Is there a gap in a weighted Motzkin chain?

Each site of an infinite chain has the states |0⟩, |u⟩, |d⟩, and H = Σhᵢ, where hᵢ acts on 2 consecutive sites as P₁ + P₂ + P₃, with orthogonal projectors on
P₁: |0u⟩ − 3|u0⟩
P₂: |d0⟩ − 3|0d⟩
P₃: |00⟩ − 2|ud⟩
Bound Δ, the infimum of the positive spectrum over all finite defects and domain walls between zero-energy states.

All bounds are rounded outwards (lower ones down, upper ones up). The percentage width comes from the printed bounds.

The moves conserve the count N(u) − N(d). Up to period 3, the repeating patterns on which no term acts are u and d.

Upper bounds. H maps a finite defect in such patterns only to other shapes and positions of it, and any positive level among these is at least Δ (z is the Bloch phase per step, tried at ±1). A search of hundreds of defects for low levels gave these examples:
- …uuu 0 uuu… only hops, in steps of 1. On it 10H = 10 − 3z − 3z⁻¹. At z = 1 this is 2/5.
- …ddd u0ddd uuu… reaches more than 1000 shapes. Keeping 3, 10, 40, 200, 1000 of them, always adding the narrowest neighbour (widths up to 5, 5, 5, 8, 12), and minimizing ⟨H²⟩/⟨H⟩, which ignores zero modes, gives Δ ≤ 1.16, 0.728, 0.409, 0.367, 0.363.

On 3 sites, h₁+h₂ splits the strings on which it acts into connected classes:
000 0ud u0d ud0: [[4,−4,0,−4], [−4,9,−3,0], [0,−3,18,−3], [−4,0,−3,9]]/10, eigenvalues 0, 9/10, 11/10, 2
00u 0u0 u00 uud udu (and 1 more with this spectrum): [[3,−3,0,0,−4], [−3,10,−3,0,0], [0,−3,11,−4,0], [0,0,−4,8,0], [−4,0,0,0,8]]/10, characteristic polynomial x(2500x⁴ − 10000x³ + 14275x² − 8550x + 1784), eigenvalues 0, 0.474, 0.886, 1.11, 1.53
0uu u0u uu0 (and 1 more with this spectrum): [[1,−3,0], [−3,10,−3], [0,−3,9]]/10, eigenvalues 0, 7/10, 13/10
0du d0u du0: [[9,−3,0], [−3,2,−3], [0,−3,9]]/10, eigenvalues 0, 9/10, 11/10

A short certificate, checked exactly, is M = 0.5{h₁,h₂} + 0.5{h₂,h₃} + {h₁,h₃} + ΣᵢΣ_P aᵢ(P) Pᵢ ≥ 0, where h = ΣP:
projector | a₁, a₂, a₃ | 1 − Σa
P₁ | 0.25, 0.45, 0.14 | 0.16
P₂ | 0.15, 0.45, 0.24 | 0.16
P₃ | 0.25, 0.35, 0.24 | 0.16
The anticommutators have total weight 1 at each distance up to 2, as in H², and farther terms commute and have products ≥ 0. So the translates of M add up to at most H² − 0.16H, and Δ ≥ 0.16.

Lower bounds. Let εₘ be the least nonzero level of m consecutive terms with open ends. Terms more than 1 apart commute, so their products are ≥ 0, and ‖h‖ ≤ 1. Squaring the block and adding its translates, as Knabe did, then gives Δ ≥ (mεₘ − 1)/(m − 1). Gosset and Mozgunov's weights j(m + 1 − j) on the terms give (28/27)(ε₆ − 3/28) at m = 6. More flexibly, a semidefinite program makes Σᵢⱼhᵢhⱼ/(m − |i − j|) − γΣhᵢ/m + Y⊗1 − 1⊗Y ≥ 0 on the block, where Y acts on the excited states of m − 1 terms, within each class of strings that they connect. Over all translates Y cancels and only distant products are missing, so H² ≥ γH and Δ ≥ γ.
m | largest matrix | εₘ ≥ | in the class of | Knabe | Gosset–Mozgunov | unknowns in Y | γ | seconds
2 | 5 | 0.4736 | 00u | none | none | 3 | none | 0.01
3 | 12 | 0.3760 | 000u | 0.064 | 0.105 | 35 | 0.253 | 0.04
4 | 30 | 0.3364 | 0000u | 0.1152 | 0.162 | 300 | 0.265 | 0.1
5 | 76 | 0.3153 | 00000u | 0.144 | 0.188 | 2394 | 0.266 | 3
6 | 196 | 0.3026 | 000000u | 0.163 | 0.202 | – | not run | 0.2

What mattered at m = 4. Each version of that inequality is limited by a worst block state (uncertified), whose products at distance 0, 1, … add up to about the best γ, in units of its energy. With Y = 0 it has 14, 36, 36, 14% of its energy on successive terms (averaged over degenerate states), whereas Y forces equal shares.
version | % of its energy in the leading parts of h | products by distance | γ
Y = 0 | P₁: 38, P₂: 38, P₃: 24 | 1.000, −0.899, 0.025, 0.0002 | 0.126
no products beyond distance 1 | P₁: 38, P₂: 38, P₃: 24 | 1.000, −0.795 | 0.204
full | P₁: 40, P₂: 40, P₃: 20 | 1.000, −0.757, 0.023, 0.0002 | 0.265

So 0.266 ≤ Δ ≤ 0.363, a width of 27% of the upper bound.